Exactly solvable pieces for the mixed-spin (1/2, 3/2) Heisenberg model on the Cairo pentagonal lattice with centred pentagons, J = (1, 1, 3/4, 3/4, 1/2)

Spins 1/2 (A and B sites) and 3/2 (C sites) sit on the infinite Cairo pentagonal lattice with centred pentagons. Its 2D cell has ten sites (A1, A2, B1 to B4, C1 to C4), and B3(0,−1) is B3 shifted by (0,−1) cells. Each cell's 30 bonds form five symmetry classes:
class 1, J₁ = 1: A1–B1, A1–B2, A1–B3(0,−1), A1–B4, A2–B1(1,1), A2–B2(1,0), A2–B3, A2–B4 (making a connected net)
class 2, J₂ = 1: B1–B4(−1,0), B2–B3 (making dimers)
class 3, J₃ = 3/4: A1–C1, A1–C2, A1–C3, A1–C4, A2–C1, A2–C2(0,1), A2–C3(1,1), A2–C4(1,0) (spokes, making a connected net)
class 4, J₄ = 3/4: B1–C3, B2–C4, B3–C2(0,1), B4–C1 (spokes, making dimers)
class 5, J₅ = 1/2: B1–C2(−1,0), B1–C4, B2–C1, B2–C3(0,1), B3–C1, B3–C3(0,1), B4–C2, B4–C4(1,0) (spokes, making squares)
H = Σ J Sᵢ·Sⱼ counts each bond once, with ħ = 1. Bound the ground-state energy per site, e.

Decimal bounds are rounded outwards (lower ones down, upper ones up). Gaps and percentages come from the printed numbers.

Let cₖ be the mean of ⟨S·S⟩ over class k. The classes have 4/5, 1/5, 4/5, 2/5 and 4/5 bonds per site, so e = (4/5)c₁ + (1/5)c₂ + (3/5)c₃ + (3/10)c₄ + (2/5)c₅. An operator inequality on a small piece, averaged over its symmetry copies, constrains c₁, c₂, c₃, c₄ and c₅ in any state. Minimizing e under such constraints gives a lower bound. A piece's sites are numbered as listed, and a sum of spins shares its letter with its quantum number.

Single bonds allow −3/4 ≤ c₁, c₂ ≤ 1/4 for spins 1/2 and 1/2 and −5/4 ≤ c₃, c₄, c₅ ≤ 3/4 for spins 1/2 and 3/2, so e ≥ −19/8, with the optimum c = (−3/4, −3/4, −5/4, −5/4, −5/4).

Stars.
(a) On the four-arm star {A1, C1, C2, C3, C4}, K = S₂+S₃+S₄+S₅ and T = S₁+K give S₁·K = (1/2)T(T+1) − (1/2)K(K+1) − 3/8, with minimum −7/2 at (K, T) = (6, 11/2) (next −3 at (5, 9/2), then −5/2 at (4, 7/2)). Its four bonds of class 3 give 4c₃ ≥ −7/2, which the last optimum's −5 violates.
(b) On the four-arm star {B1, A1, B4(−1,0), A2(−1,−1), C3}, K = S₂+S₃+S₄+S₅ and T = S₁+K give S₁·K = (1/2)T(T+1) − (1/2)K(K+1) − 3/8, with minimum −2 at (K, T) = (3, 5/2) (next −3/2 at (2, 3/2), then −1 at (1, 1/2)). Its bonds 1–2, 1–4 (class 1), 1–3 (class 2) and 1–5 (class 4) give 2c₁ + c₂ + c₄ ≥ −2, which the last optimum's −7/2 violates.
(c) On the five-arm star {B1, A1, A2(−1,−1), C3, C4, C2(−1,0)}, K = S₂+…+S₆ and T = S₁+K give S₁·K = (1/2)T(T+1) − (1/2)K(K+1) − 3/8, with minimum −13/4 at (K, T) = (11/2, 5) (next −11/4 at (9/2, 4), then −9/4 at (7/2, 3)). Its bonds 1–2, 1–3 (class 1), 1–4 (class 4) and 1–5, 1–6 (class 5) give 2c₁ + c₄ + 2c₅ ≥ −13/4, which the last optimum's −21/4 violates.
(d) On the six-arm star {B1, A1, B4(−1,0), A2(−1,−1), C3, C4, C2(−1,0)}, K = S₂+…+S₇ and T = S₁+K give S₁·K = (1/2)T(T+1) − (1/2)K(K+1) − 3/8, with minimum −7/2 at (K, T) = (6, 11/2) (next −3 at (5, 9/2), then −5/2 at (4, 7/2)). Its bonds 1–2, 1–4 (class 1), 1–3 (class 2), 1–5 (class 4) and 1–6, 1–7 (class 5) give 2c₁ + c₂ + c₄ + 2c₅ ≥ −7/2, which the last optimum's −6 violates.
(e) On the eight-arm star {A1, B1, B2, B4, B3(0,−1), C1, C2, C3, C4}, K = S₂+…+S₉ and T = S₁+K give S₁·K = (1/2)T(T+1) − (1/2)K(K+1) − 3/8, with minimum −9/2 at (K, T) = (8, 15/2) (next −4 at (7, 13/2), then −7/2 at (6, 11/2)). Its bonds 1–2, 1–3, 1–4, 1–5 (class 1) and 1–6, 1–7, 1–8, 1–9 (class 3) give 4c₁ + 4c₃ ≥ −9/2, which the last optimum's −8 violates.
By (a), (b), (c), (d) and (e), e = (1/10)(4c₃) + (1/10)(2c₁ + c₂ + c₄) + (1/10)(2c₁ + c₄ + 2c₅) + (1/10)(2c₁ + c₂ + c₄ + 2c₅) + (1/20)(4c₁ + 4c₃) ≥ −7/20 − 1/5 − 13/40 − 7/20 − 9/40 = −29/20, now at c = (−1/4, −1/4, −7/8, −5/4, −3/4).

Simplices.
(f) On the triangle {A1, B1, C3}, T = S₁+S₂+S₃ gives S₁·S₂ + S₁·S₃ + S₂·S₃ = (1/2)T(T+1) − 21/8, with minimum −9/4 at T = 1/2 (next −3/4 at 3/2, then 7/4 at 5/2). Its bonds 1–2 (class 1), 1–3 (class 3) and 2–3 (class 4) give c₁ + c₃ + c₄ ≥ −9/4, which the last optimum's −19/8 violates.
By (a), (d), (e) and (f), e = (1/20)(4c₃) + (1/5)(2c₁ + c₂ + c₄ + 2c₅) + (3/40)(4c₁ + 4c₃) + (1/10)(c₁ + c₃ + c₄) ≥ −7/40 − 7/10 − 27/80 − 9/40 = −23/16, now at c = (−1/4, −1/4, −7/8, −9/8, −13/16).

Complete multipartite pieces gain nothing, as c = (−1/4, −1/4, −7/8, −9/8, −13/16) still satisfies all 5 inequalities kept for these pieces, which aren't listed here.

Pieces with weighted inner bonds.
(g) On the braced square {C4, C2(−1,0), B1, B4(−1,0)}, K = S₁+S₂, L = S₃+S₄ and T = K+L give K·L + 4S₃·S₄ = (1/2)T(T+1) + (3/2)L(L+1) − (1/2)K(K+1) − 3, with minimum −3 at (K, L, T) = (0, 0, 0), (1, 0, 1), (2, 0, 2), (3, 0, 3) and (3, 1, 2) (next −2 at (2, 1, 1)). Its bonds 3–4 (class 2) and 1–3, 1–4, 2–3, 2–4 (class 5), counted with their weights, give 4c₂ + 4c₅ ≥ −3, which the last optimum's −17/4 violates.
(h) On the bow tie {B1, A1, C3, B4(−1,0), C4}, K = S₂+S₃, L = S₄+S₅, M = K+L and T = S₁+M give 4S₁·M + S₄·S₅ + S₂·S₃ = 2T(T+1) − 2M(M+1) + (1/2)L(L+1) + (1/2)K(K+1) − 6, with minimum −17/2 at (K, L, M, T) = (1, 1, 2, 3/2), (1, 2, 3, 5/2) and (2, 2, 4, 7/2) (next −13/2), up to swapping like groups of sites. Its bonds 1–2 (class 1), 1–4 (class 2), 2–3 (class 3), 1–3 (class 4) and 1–5, 4–5 (class 5), counted with their weights, give 4c₁ + 4c₂ + c₃ + 4c₄ + 5c₅ ≥ −17/2, which the last optimum's −183/16 violates.
(i) On the 5-site piece {B1, C3, B4(−1,0), C4, C2(−1,0)}, K = S₄+S₅, L = S₃+K, M = S₂+L and T = S₁+M give 7S₁·M + S₃·K = (7/2)T(T+1) − (7/2)M(M+1) + (1/2)L(L+1) − (1/2)K(K+1) − 3, with minimum −39/2 at (K, L, M, T) = (3, 5/2, 4, 7/2) and (3, 7/2, 5, 9/2) (next −33/2 at (2, 5/2, 4, 7/2)). Its bonds 1–3 (class 2), 1–2 (class 4) and 1–4, 1–5, 3–4, 3–5 (class 5), counted with their weights, give 7c₂ + 7c₄ + 16c₅ ≥ −39/2, which the last optimum's −181/8 violates.
(j) On the three-triangle windmill {B1, A1, C3, B4(−1,0), C4, A2(−1,−1), C2(−1,0)}, K = S₂+S₃, L = S₄+S₅, M = S₆+S₇, N = K+L+M and T = S₁+N give 4S₁·N + S₆·S₇ + S₄·S₅ + S₂·S₃ = 2T(T+1) − 2N(N+1) + (1/2)M(M+1) + (1/2)L(L+1) + (1/2)K(K+1) − 33/4, with minimum −47/4 at (K, L, M, N, T) = (1, 1, 1, 3, 5/2), (1, 1, 2, 4, 7/2), (1, 2, 2, 5, 9/2) and (2, 2, 2, 6, 11/2) (next −39/4), up to swapping like groups of sites. Its bonds 1–2, 1–6 (class 1), 1–4 (class 2), 2–3, 6–7 (class 3), 1–3 (class 4) and 1–5, 1–7, 4–5 (class 5), counted with their weights, give 8c₁ + 4c₂ + 2c₃ + 4c₄ + 9c₅ ≥ −47/4, which the last optimum's −265/16 violates.
(k) On the four-triangle windmill {A1, B1, C3, B2, C4, B4, C1, B3(0,−1), C2}, K = S₂+S₃, L = S₄+S₅, M = S₆+S₇, N = S₈+S₉, P = K+L+M+N and T = S₁+P give 4S₁·P + S₈·S₉ + S₆·S₇ + S₄·S₅ + S₂·S₃ = 2T(T+1) − 2P(P+1) + (1/2)N(N+1) + (1/2)M(M+1) + (1/2)L(L+1) + (1/2)K(K+1) − 21/2, with minimum −15 at (K, L, M, N, P, T) = (1, 1, 1, 1, 4, 7/2), (1, 1, 1, 2, 5, 9/2), (1, 1, 2, 2, 6, 11/2), (1, 2, 2, 2, 7, 13/2) and (2, 2, 2, 2, 8, 15/2) (next −13), up to swapping like groups of sites. Its four class-1, four class-3 and four class-4 bonds, counted with their weights, give 16c₁ + 16c₃ + 4c₄ ≥ −15, which the last optimum's −45/2 violates.
By (g), (h), (i), (j) and (k), e = (1/120)(4c₂ + 4c₅) + (2/855)(4c₁ + 4c₂ + c₃ + 4c₄ + 5c₅) + (7/1710)(7c₂ + 7c₄ + 16c₅) + (11/342)(8c₁ + 4c₂ + 2c₃ + 4c₄ + 9c₅) + (1/30)(16c₁ + 16c₃ + 4c₄) ≥ −1/40 − 17/855 − 91/1140 − 517/1368 − 1/2 = −381/380, now at c = (31/304, −1/38, −29/38, −21/19, −55/76).

Trial states give upper bounds.
Put C1, C2, C3 and C4 down and A1, A2, B1, B2, B3 and B4 up in every cell. Then 0 of 8, 0 of 2, 8 of 8, 4 of 4 and 8 of 8 bonds are antiparallel, so c = (1/4, 1/4, −3/4, −3/4, −3/4) and e ≤ −29/40 = −0.725.
On each antiparallel bond, with i up and j down, now apply exp(−2iθ SˣᵢSʸⱼ), and write s = sin θ, u = cos θ. These gates commute, and a partner of spin S shortens a site's mean spin by u^(2S). Summing 2S over a site's partners gives m = 12 (A1, A2), 9 (B1, B2, B3, B4) and 5 (C1, C2, C3, C4). With g = uᵐ⁻¹, a gated bond's ⟨S·S⟩ is multiplied by gᵢgⱼ + s(gᵢ + gⱼ), and any other's by u^(2S) for each partner that its ends don't share:
  c₁ = (1/4)u⁹
  c₂ = (1/4)u⁶
  c₃ = −(3/4)u¹⁵ − (3/4)su⁴ − (3/4)su¹¹
  c₄ = −(3/4)u¹² − (3/4)su⁴ − (3/4)su⁸
  c₅ = −(3/4)u¹² − (3/4)su⁴ − (3/4)su⁸
At s = 0.16, c ≈ (0.22246, 0.23129, −0.83542, −0.86404, −0.86404) and e ≤ −0.8818.

Each row keeps the pieces above it, except in the last column. Gaps run from the exact fractions above to the −0.8818 of the gated state, relative to its magnitude.
pieces added | inequalities kept for these pieces (the strongest for each left side) | e ≥ | gap | e ≥ from these and single bonds
single bonds | 10 | −2.3750 | 169% | −2.3750
stars | 43 | −1.4500 | 64% | −1.4500
simplices | 3 | −1.4375 | 63% | −1.7250
complete multipartite pieces | 5 | −1.4375 | 63% | −1.8250
pieces with weighted inner bonds | 179 | −1.0027 | 14% | −1.0027
The last column also rests on:
  c₁ + c₃ + c₅ ≥ −9/4, from equal weights on the triangle {A1, B2, C1}
  c₂ + 2c₅ ≥ −9/4, from equal weights on the triangle {B1, B4(−1,0), C4}
  2c₁ + 2c₃ ≥ −3, from equal weights on the square {A1, A2, B4, C1} (opposite corners first)
  2c₃ + c₄ + c₅ ≥ −4, from equal weights on the square {A1, B1, C3, C4} (opposite corners first)
  c₁ + c₂ + c₃ + c₅ ≥ −3, from equal weights on the square {A1, B3, B2, C1} (opposite corners first)
  2c₁ + c₄ + c₅ ≥ −3, from equal weights on the square {B2, B4, A1, C1} (opposite corners first)
  for simplices, e = (1/5)c₁ + (3/20)c₂ + (3/10)(c₁ + c₃ + c₅) + (1/20)(c₂ + 2c₅) + (3/10)(c₁ + c₃ + c₄) ≥ −3/20 − 9/80 − 27/40 − 9/80 − 27/40 = −69/40
  for complete multipartite pieces, e = (1/10)c₄ + (3/20)(2c₁ + 2c₃) + (1/20)(2c₃ + c₄ + c₅) + (1/5)(c₁ + c₂ + c₃ + c₅) + (3/20)(2c₁ + c₄ + c₅) ≥ −1/8 − 9/20 − 1/5 − 3/5 − 9/20 = −73/40
Of the inequalities kept in all rows together, 213 aren't printed above, as no bound in the table needs them.

So −1.0027 ≤ e ≤ −0.8818. The gated state leaves slack 0.4690 in (g), 1.7032 in (h), 1.2461 in (i), 1.5515 in (j) and 1.7365 in (k). Multiplied by 1/120, 2/855, 7/1710, 11/342 and 1/30, that is 3%, 3%, 4%, 41% and 48% of the gap of 0.1209 (99% in all, owing to rounding). With e ≤ −0.8818, single bonds and the lettered inequalities force −0.875 ≤ c₃ ≤ 0.118; −1.000 ≤ c₅ ≤ 0.046.

Varying J₂ alone also uses:
  4c₁ + 2c₃ + c₄ + c₅ ≥ −3, from weights 4 (3–4) and 1 (1–3, 1–4, 2–3, 2–4) on the braced square {C3, C4, A1, B1}
  6c₁ + 3c₂ + 2c₃ + 3c₄ ≥ −11/2, from weights 3 (1–2, 1–3, 1–4, 1–5) and 1 (3–4, 3–5) on the 5-site piece {B1, B4(−1,0), C3, A1, A2(−1,−1)}
  7c₁ + 2c₃ + 7c₄ + 14c₅ ≥ −39/2, from weights 7 (1–2, 1–3, 1–4, 1–5) and 1 (3–4, 3–5) on the 5-site piece {B1, C2(−1,0), A1, C3, C4}
  16c₁ + 16c₃ + 4c₅ ≥ −15, from weights 4 (1–2, 1–3, 1–4, 1–5, 1–6, 1–7, 1–8, 1–9) and 1 (2–3, 4–5, 6–7, 8–9) on the four-triangle windmill {A1, B1, C4, B2, C1, B4, C2, B3(0,−1), C3}
The bound is then a broken line:
J₂ | optimal c | e ≥
0 to 54/121 | (27/268, 77/536, −219/268, −237/268, −237/268) | −2757/2680 + (77/2680)J₂
54/121 to 61/86 | (71/644, 22/161, −19/23, −571/644, −571/644) | −6621/6440 + (22/805)J₂
61/86 to 20/21 | (101/878, 229/1756, −2903/3512, −1587/1756, −773/878) | −9019/8780 + (229/8780)J₂
20/21 to 31/24 | (31/304, −1/38, −29/38, −21/19, −55/76) | −379/380 − (1/190)J₂
31/24 to 19/12 | (5/112, −1/14, −5/7, −15/14, −19/28) | −69/70 − (1/70)J₂
19/12 to 2 | (−9/152, −5/19, −47/76, −79/76, −37/76) | −37/40 − (1/19)J₂